Completing the square for a sextic-plus-octic potential in three dimensions

(a) A particle in three dimensions has H = −∇² + V with V = r⁸/2 − r⁶/2 (ħ²/2m = 1). E₀ is its lowest energy with angular momentum ℓ = 3. Bound E₀ from below by factorizing H, and from above by a trial state.
(b) As in (a), with V = 2r⁸ − r⁶/2.
(c) As in (a), with V = 4r⁸ − r⁶/2.

Bounds are rounded outwards (lower ones down, upper ones up). Gaps, and the percentages by which bounds miss, come from the rounded numbers as printed.

(a) Writing ψ = r³Yf(r), with Y a spherical harmonic, makes f a radial function in 9 dimensions, with ∇²f = f″ + 8f′/r and weight r⁸.

For real W(r), integrating ‖f′ + Wf‖² by parts gives H = A†A + U, with A = d/dr + W and U = V + div W − W², where div W = W′ + 8W/r (it is enough to treat f that vanish near r = 0). As A†A ≥ 0, E₀ ≥ inf U, and a number lies under U if the difference can be written with no negative term.

With W = ar, U = r⁸/2 − r⁶/2 − a²r² + 9a, and inf U is largest near a = 2.54. For W = 5r/2,
  div W = 45/2 and W² = 25r²/4
  U = r⁸/2 − r⁶/2 − 25r²/4 + 45/2
  U − 217/16 = r⁸/2 − r⁶/2 − 25r²/4 + 143/16 = (1/2)(r⁴ − r²/2 − 9/4)² + (17/8)(r² − 59/34)² + 1/136 ≥ 0
so E₀ ≥ 217/16 > 13.5.

Upper bound. The mean energy of any trial state is at least E₀. The state f = e^(−ar²/2) has ⟨rⁿ⁺²⟩/⟨rⁿ⟩ = (n + 9)/(2a), and kinetic energy 9a/2. So ⟨H⟩ = 9a/2 + 19305/(32a⁴) − 1287/(16a³), which has a minimum near a = 3.25, and a = 3 gives E₀ ≤ 27/2 + 715/96 − 143/48 = 575/32 < 18.0.

So 13.5 ≤ E₀ ≤ 18.0, a gap of 27% of the height above the bottom of the well (16.8). Numerically (uncertified) E₀ ≈ 16.73. On the same scale the lower bound misses it by 19%, and the upper by 7.6%. In the numerical state, ⟨A†A⟩ makes up 27% of E₀ − 217/16 and ⟨U − 217/16⟩ the other 73%.

(b) With W = ar, U = 2r⁸ − r⁶/2 − a²r² + 9a, and inf U is largest near a = 3.62. For W = 4r,
  div W = 36 and W² = 16r²
  U = 2r⁸ − r⁶/2 − 16r² + 36
  U − 99/5 = 2r⁸ − r⁶/2 − 16r² + 81/5 = (r² − 4/3)²(2r⁴ + 29r²/6 + 4/9) + (80/9)(r² − 79/60)² ≥ 0
so E₀ ≥ 99/5 = 19.8.

Upper bound. The state f = e^(−ar²/2) has ⟨rⁿ⁺²⟩/⟨rⁿ⟩ = (n + 9)/(2a), and kinetic energy 9a/2. So ⟨H⟩ = 9a/2 + 19305/(8a⁴) − 1287/(16a³), which has a minimum near a = 4.53, and a = 9/2 gives E₀ ≤ 81/4 + 1430/243 − 143/162 = 24545/972 < 25.26.

A more flexible state does better. Take f = (1 + 8r²)φ with φ = e^(−3r²), so that f′/φ = 10r − 48r³. Averaging over the normalized φ², ⟨rⁿ⁺²⟩/⟨rⁿ⟩ = (n + 9)/12, so ⟨r²⟩ = 3/4, ⟨r⁴⟩ = 11/16, ⟨r⁶⟩ = 143/192, ⟨r⁸⟩ = 715/768 and ⟨r¹²⟩ = 230945/110592. Then
  norm = ⟨64r⁴ + 16r² + 1⟩ = 44 + 12 + 1 = 57
  kinetic = ⟨2304r⁶ − 960r⁴ + 100r²⟩ = 1716 − 660 + 75 = 1131
  potential = ⟨128r¹² − 6r⁸ − r⁶/2⟩ = 230945/864 − 715/128 − 143/384 = 225797/864
and E₀ ≤ (1131 + 225797/864)/57 < 24.43.

So 19.80 ≤ E₀ ≤ 24.43, a gap of 19% of the height above the bottom of the well (24.1). Numerically (uncertified) E₀ ≈ 24.125. On the same scale the lower bound misses it by 18%, and the upper bounds 25.26 and 24.43 by 4.7% and 1.3%. In the numerical state, ⟨A†A⟩ makes up 16% of E₀ − 99/5 and ⟨U − 99/5⟩ the other 84%.

(c) With W = ar, U = 4r⁸ − r⁶/2 − a²r² + 9a, and inf U is largest near a = 4.22. For W = 4r,
  div W = 36 and W² = 16r²
  U = 4r⁸ − r⁶/2 − 16r² + 36
  U − 187/8 = 4r⁸ − r⁶/2 − 16r² + 101/8 = (r² − 1)²(4r⁴ + 15r²/2 + 13/2) + (9/2)(r² − 7/6)² ≥ 0
so E₀ ≥ 187/8 > 23.3.

Upper bound. The state f = e^(−ar²/2) has ⟨rⁿ⁺²⟩/⟨rⁿ⟩ = (n + 9)/(2a), and kinetic energy 9a/2. So ⟨H⟩ = 9a/2 + 19305/(4a⁴) − 1287/(16a³), which has a minimum near a = 5.26, and a = 5 gives E₀ ≤ 45/2 + 3861/500 − 1287/2000 = 59157/2000 < 29.6.

So 23.3 ≤ E₀ ≤ 29.6, a gap of 22% of the height above the bottom of the well (28.2). Numerically (uncertified) E₀ ≈ 28.15. On the same scale the lower bound misses it by 17%, and the upper by 5.1%. In the numerical state, ⟨A†A⟩ makes up 30% of E₀ − 187/8 and ⟨U − 187/8⟩ the other 70%.